A one-dimensional cluster ABCD with contact forces

The real line holds one particle A of mass 1, one particle B of mass 1, one particle C of mass 9 and one particle D of mass 1. H = Σpᵢ²/2mᵢ + Σgᵢⱼδ(xᵢ − xⱼ) over six pairs (ħ = 1), where g(AB) = −1, g(AC) = −3, g(AD) = −4, g(BC) = −2, g(BD) = 0 and g(CD) = 0. Is ABCD stable, and where is the bottom E of its spectrum?

Decimal bounds, including those on the margin of stability, are rounded outwards (lower ones down, upper ones up). Percentages come from the printed bounds.

A pair of reduced mass μ has the cusp exp(−κ|x|), with κ = −μg: κ(AB) = 1 × 1/2 = 1/2, κ(AC) = 3 × 9/10 = 27/10, κ(AD) = 4 × 1/2 = 2, κ(BC) = 2 × 9/10 = 9/5, κ(BD) = 0 × 1/2 = 0 and κ(CD) = 0 × 9/10 = 0. So AB is bound at −½ × 1/2 × 1 = −1/4, AC is bound at −½ × 27/10 × 3 = −81/20, AD is bound at −½ × 2 × 4 = −4 and BC is bound at −½ × 9/5 × 2 = −9/5.

Hall–Post: the internal kinetic energy is the sum of the pairs' relative ones with weights (mᵢ + mⱼ)/12, and each weight divides that pair's energy. That gives E ≥ −(1/4)/(1/6) − (81/20)/(5/6) − 4/(1/6) − (9/5)/(5/6) = −813/25 = −32.5200.

Barta: E is at least the least Hψ/ψ of any positive ψ. The product ψ of the six cusps cancels every δ, and decays in each gap at the rate a = Σκ of the pairs spanning it. With vᵢ = −∂ᵢ ln ψ/mᵢ, the twelve orderings up to reflection have
ordering | a | v | Hψ/ψ = −Σ½mv² | probability
ABCD | 26/5, 13/2, 2 | −26/5, −13/10, 1/2, 2 | −1749/100 | 0.0490
ABDC | 26/5, 13/2, 9/2 | −26/5, −13/10, 2, 1/2 | −1749/100 | 0.0218
ACBD | 26/5, 43/10, 2 | −26/5, 1/10, 23/10, 2 | −1821/100 | 0.0741
ACDB | 26/5, 43/10, 23/10 | −26/5, 1/10, 2, 23/10 | −1821/100 | 0.0644
ADBC | 26/5, 16/5, 9/2 | −26/5, 2, −13/10, 1/2 | −1749/100 | 0.0442
ADCB | 26/5, 16/5, 23/10 | −26/5, 2, 1/10, 23/10 | −1821/100 | 0.0865
BACD | 23/10, 13/2, 2 | −23/10, −21/5, 1/2, 2 | −1459/100 | 0.1108
BADC | 23/10, 13/2, 9/2 | −23/10, −21/5, 2, 1/2 | −1459/100 | 0.0492
BCAD | 23/10, 16/5, 2 | −23/10, −1/10, 6/5, 2 | −541/100 | 0.2250
BDAC | 23/10, 43/10, 9/2 | −23/10, −2, −1/5, 1/2 | −579/100 | 0.0744
CABD | 9/2, 43/10, 2 | −1/2, 1/5, 23/10, 2 | −579/100 | 0.0856
CBAD | 9/2, 16/5, 2 | −1/2, 13/10, 6/5, 2 | −469/100 | 0.1150
The least value, in ACBD, ACDB and ADCB, proves E ≥ −1821/100 = −18.2100. The probabilities go as 1/Πa, and averaging with their unrounded values gives E ≤ −5563/500 = −11.1260.

The v need not be a gradient. Squaring ∂ᵢ + mᵢvᵢ proves E ≥ −max Σ½mv² whenever the separation speeds of two neighbours, before and after their exchange, add up to at least −2g: 2 for AB, 6 for AC, 8 for AD, 4 for BC, 0 for BD and 0 for CD. The optimum rounds to this, with v reversed and negated in mirror images.
ordering | v | Σ½mv²
ABCD | −4.33, −1.24, 0.44, 1.64 | 12.35925
ABDC | −4.41, −1.03, 1.62, 0.42 | 12.3605
ACBD | −3.97, −0.03, 2.29, 1.93 | 12.369
ACDB | −4.28, 0.08, 1.59, 1.95 | 12.3533
ADBC | −4.31, 1.11, −1.54, 0.53 | 12.35395
ADCB | −4.26, 1.58, 0.07, 2 | 12.34405
BACD | −2.5, −3.59, 0.46, 1.92 | 12.36445
BADC | −2.33, −3.71, 1.92, 0.46 | 12.3919
BCAD | −2.6, −0.31, 1.64, 3.8 | 12.37725
BDAC | −2.85, −3.24, −0.87, 0.77 | 12.35655
CABD | −0.79, 1.27, 2.75, 3.14 | 12.32595
CBAD | −0.73, 0.98, 1.5, 4.08 | 12.32645
In BCAD, for instance, BC has 2.29 + 1.71 = 4 with CBAD, CA has 1.95 + 4.05 = 6 with BACD and AD has 2.16 + 5.84 = 8 with BCDA. Hence E ≥ −12.3919.

For an upper bound, let the rate in a gap depend freely on the two groups that it separates: a = 4.6 for A–BCD, 2.4 for B–ACD, 5.3 for C–ABD, 2.7 for D–ABC, 6.3 for AB–CD, 4.7 for AC–BD and 4 for AD–BC.
ordering | probability, rounded to sum to 1 | v | Σ½mv² | contacts Σga
ABCD | 0.0599 | −4.6, −1.7, 0.4, 2.7 | 16.39 | −4.6 − 12.6 = −17.2
ABDC | 0.0305 | −4.6, −1.7, 1, 53/90 | 14.09 | −4.6
ACBD | 0.0804 | −4.6, −1/90, 2, 2.7 | 16.23 | −13.8 − 9.4 = −23.2
ACDB | 0.0904 | −4.6, −1/90, 2.3, 2.4 | 16.11 | −13.8
ADBC | 0.0481 | −4.6, 0.6, −1.3, 53/90 | 13.17 | −18.4 − 10.6 = −29
ADCB | 0.1062 | −4.6, 0.6, 8/45, 2.4 | 13.78 | −18.4 − 4.8 = −23.2
BACD | 0.1149 | −2.4, −3.9, 0.4, 2.7 | 14.85 | −2.4 − 18.9 = −21.3
BADC | 0.0585 | −2.4, −3.9, 1, 53/90 | 12.55 | −2.4 − 25.2 = −27.6
BCAD | 0.1810 | −2.4, −8/45, 1.3, 2.7 | 7.512 | −4.8 − 12 − 10.8 = −27.6
BDAC | 0.0785 | −2.4, −2.3, −0.6, 53/90 | 7.266 | −18.8 − 15.9 = −34.7
CABD | 0.0697 | −53/90, 0.6, 2, 2.7 | 7.386 | −15.9 − 4.7 = −20.6
CBAD | 0.0819 | −53/90, 1.3, 1.3, 2.7 | 6.896 | −10.6 − 4 − 10.8 = −25.4
The unrounded entries give E ≤ −11.7195, and sums of 3, 8 and 24 such functions give −11.7746, −11.9099 and −11.9357 (1.2 s).

Against E ≤ −11.9357, relative gaps are 172% for Hall–Post, 53% for Barta and 3.5% for the unrounded v, whose bound is −12.3588 (30 ms). Uncertified, the optimum's multipliers (and the trial state) give probability 0.146 (0.172) to BCAD, 0.130 (0.124) to BACD and 0.130 (0.108) to ADCB, the trial state's three likeliest orderings, while ⟨δ⟩ is 1.58 (1.52) for AB, 3.21 (3.08) for AC, 2.32 (2.21) for AD, 2.12 (2.14) for BC, 1.08 (1.16) for BD and 1.44 (1.69) for CD.

The same bound on the fragments gives thresholds of at least −9.2443 for B + ACD, at least −7.1447 for D + ABC, −29/5 for AD + BC, at least −4.3254 for C + ABD, −81/20 for AC + BD, at least −1.8001 for A + BCD and −1/4 for AB + CD. So ABCD is stable, by at least 2.6914, or about 23% of |E|.